A sum of squares for two coupled anharmonic coordinates

(a) A particle in two dimensions has H = −∇² + V with V = x⁴/2 + 9y⁴ − x²y + 4xy² + 2y² (ħ²/2m = 1). E₀ is its lowest energy. Enclose E₀ between a sum of squares and a Gaussian.
(b) As in (a), with V = x⁴ + 9y⁴ − x²y + 4xy² + 2y².
(c) As in (a), with V = 9x⁴ + 9y⁴ − x²y + 4xy² + 2y².

Bounds are rounded outwards (lower ones down, upper ones up). Gaps and percentages come from the rounded numbers as printed.

(a) For any real vector field W, H = ΣAᵢ†Aᵢ + U with Aᵢ = ∂ᵢ + Wᵢ and U = V + div W − |W|². So E₀ ≥ min U.

W = (x/2, y/2) has div W = 1 and |W|² = x²/4 + y²/4, so
  U = x⁴/2 + 9y⁴ − x²y + 4xy² − x²/4 + 7y²/4 + 1
    = (1/2)(x² − 3y²/2 − 3/4)² + (63/8)(y² + 8x/63 − 1/18)² + (3/2)(xy − x/3 + 2y/3)² + (13/63)(x + 21y/13 + 7/26)² + (23/78)(y − 7/23)² + 15/23
and E₀ ≥ 15/23 > 0.65.

W = (x/2, 3y/2) has div W = 2 and |W|² = x²/4 + 9y²/4, so
  U = x⁴/2 + 9y⁴ − x²y + 4xy² − x²/4 − y²/4 + 2
    = (1/2)(x² − 2y² − 3/4)² + 7(y² + x/7 − 11/56)² + 2(xy − x/4 + y/2 + 1/16)² + (13/56)(x + 7y/13 + 51/52)² + (45/104)(y − 77/180)² + 6557/5760
and E₀ ≥ 6557/5760 > 1.13.

W = (x/2 + y/4 + 1/4, x/4 + 2y) has div W = 5/2 and |W|² = 5x²/16 + 5xy/4 + 65y²/16 + x/4 + y/8 + 1/16, so
  U = x⁴/2 + 9y⁴ − x²y + 4xy² − 5x²/16 − 5xy/4 − 33y²/16 − x/4 − y/8 + 39/16
    = (1/2)(x² − 3y²/4 − y/2 − 13/16)² + (279/32)(y² + 40x/279 − 2y/93 − 235/1116)² + (3/4)(xy − x/3 + y − 1/3)² + (265/1116)(x − 219y/530 + 49/212)² + (341/4240)(y − 25/62)² + 9593/5952
and E₀ ≥ 9593/5952 > 1.61.

Upper bound. Let ψ² be Gaussian with covariance C = [[α, κ], [κ, β]] and mean (x₀, y₀), so that its kinetic energy is tr C⁻¹/4. Here ⟨V⟩ = x₀⁴/2 + 3x₀²α + 3α²/2 + 9y₀⁴ + 54y₀²β + 27β² − x₀²y₀ − 2x₀κ − y₀α + 4x₀y₀² + 4x₀β + 8y₀κ + 2y₀² + 2β. With α = 1/2, β = 1/6, κ = 0, x₀ = −1/6 and y₀ = 0, E₀ ≤ (1/2 + 3/2) + (1081/2592 + 3/4 − 1/9 + 1/3) = 8785/2592 < 3.39.

So 1.61 ≤ E₀ ≤ 3.39, a gap of 54% of the zero-point energy (3.28). Numerically (uncertified) E₀ ≈ 3.253. On the same scale the lower bounds 0.65, 1.13 and 1.61 miss it by 79%, 65% and 50%, and the upper by 4.2%.

(b) W = (x, y) has div W = 2 and |W|² = x² + y², so
  U = x⁴ + 9y⁴ − x²y + 4xy² − x² + y² + 2
    = (x² − y² − 3/4)² + 8(y² + x/8 − 3/32)² + 2(xy − x/4 + y/2)² + (1/4)(x + y + 3/8)² + (1/4)(y − 3/8)² + 83/64
and E₀ ≥ 83/64 > 1.29.

W = (x/2, 3y/2) has div W = 2 and |W|² = x²/4 + 9y²/4, so
  U = x⁴ + 9y⁴ − x²y + 4xy² − x²/4 − y²/4 + 2
    = (x² − y² − 3/8)² + 8(y² + x/8 − 1/8)² + 2(xy − x/4 + y/2)² + (1/4)(x + y + 1/2)² + (1/4)(y − 1/2)² + 103/64
and E₀ ≥ 103/64 > 1.60.

W = (5x/6 + 1/3, 2y − 1/6) has div W = 17/6 and |W|² = 25x²/36 + 4y² + 5x/9 − 2y/3 + 5/36, so
  U = x⁴ + 9y⁴ − x²y + 4xy² − 25x²/36 − 2y² − 5x/9 + 2y/3 + 97/36
    = (x² − y/2 − 43/72)² + 9(y² + 2x/9 − 5/36)² + x²/18 + (1/4)(y + 5/36)² + 5597/2592
and E₀ ≥ 5597/2592 > 2.15.

Upper bound. Here ⟨V⟩ = x₀⁴ + 6x₀²α + 3α² + 9y₀⁴ + 54y₀²β + 27β² − x₀²y₀ − 2x₀κ − y₀α + 4x₀y₀² + 4x₀β + 8y₀κ + 2y₀² + 2β. With α = 1/3, β = 1/6, κ = 0, x₀ = −1/6 and y₀ = 0, E₀ ≤ (3/4 + 3/2) + (505/1296 + 3/4 − 1/9 + 1/3) = 4681/1296 < 3.62.

So 2.15 ≤ E₀ ≤ 3.62, a gap of 42% of the zero-point energy. Numerically (uncertified) E₀ ≈ 3.520. On the same scale the lower bounds 1.29, 1.60 and 2.15 miss it by 63%, 55% and 39%, and the upper by 2.8%.

(c) W = (2x, 2y) has div W = 4 and |W|² = 4x² + 4y², so
  U = 9x⁴ + 9y⁴ − x²y + 4xy² − 4x² − 2y² + 4
    = 9(x² − y²/9 − 5/18)² + (80/9)(y² + 9x/80 − 1/5)² + 2(xy − x/4 + y/2)² + (61/80)(x + 20y/61 + 16/61)² + (51/122)(y − 8/51)² + 589/204
and E₀ ≥ 589/204 > 2.88.

W = (2x + 1/4, 5y/2 − 1/20) has div W = 9/2 and |W|² = 4x² + 25y²/4 + x − y/4 + 13/200, so
  U = 9x⁴ + 9y⁴ − x²y + 4xy² − 4x² − 17y²/4 − x + y/4 + 887/200
    = 9(x² − y/18 − 1/4)² + 9(y² + 2x/9 − 1/4)² + x²/18 + 2y²/9 + 331/100
and E₀ ≥ 331/100 = 3.31.

Upper bound. Here ⟨V⟩ = 9x₀⁴ + 54x₀²α + 27α² + 9y₀⁴ + 54y₀²β + 27β² − x₀²y₀ − 2x₀κ − y₀α + 4x₀y₀² + 4x₀β + 8y₀κ + 2y₀² + 2β. With α = 1/6, β = 1/6, κ = 0, x₀ = 0 and y₀ = 0, E₀ ≤ (3/2 + 3/2) + (3/4 + 3/4 + 1/3) = 29/6 < 4.84.

So 3.31 ≤ E₀ ≤ 4.84, a gap of 32% of the zero-point energy. Numerically (uncertified) E₀ ≈ 4.725. On the same scale the lower bounds 2.88 and 3.31 miss it by 39% and 30%, and the upper by 2.4%.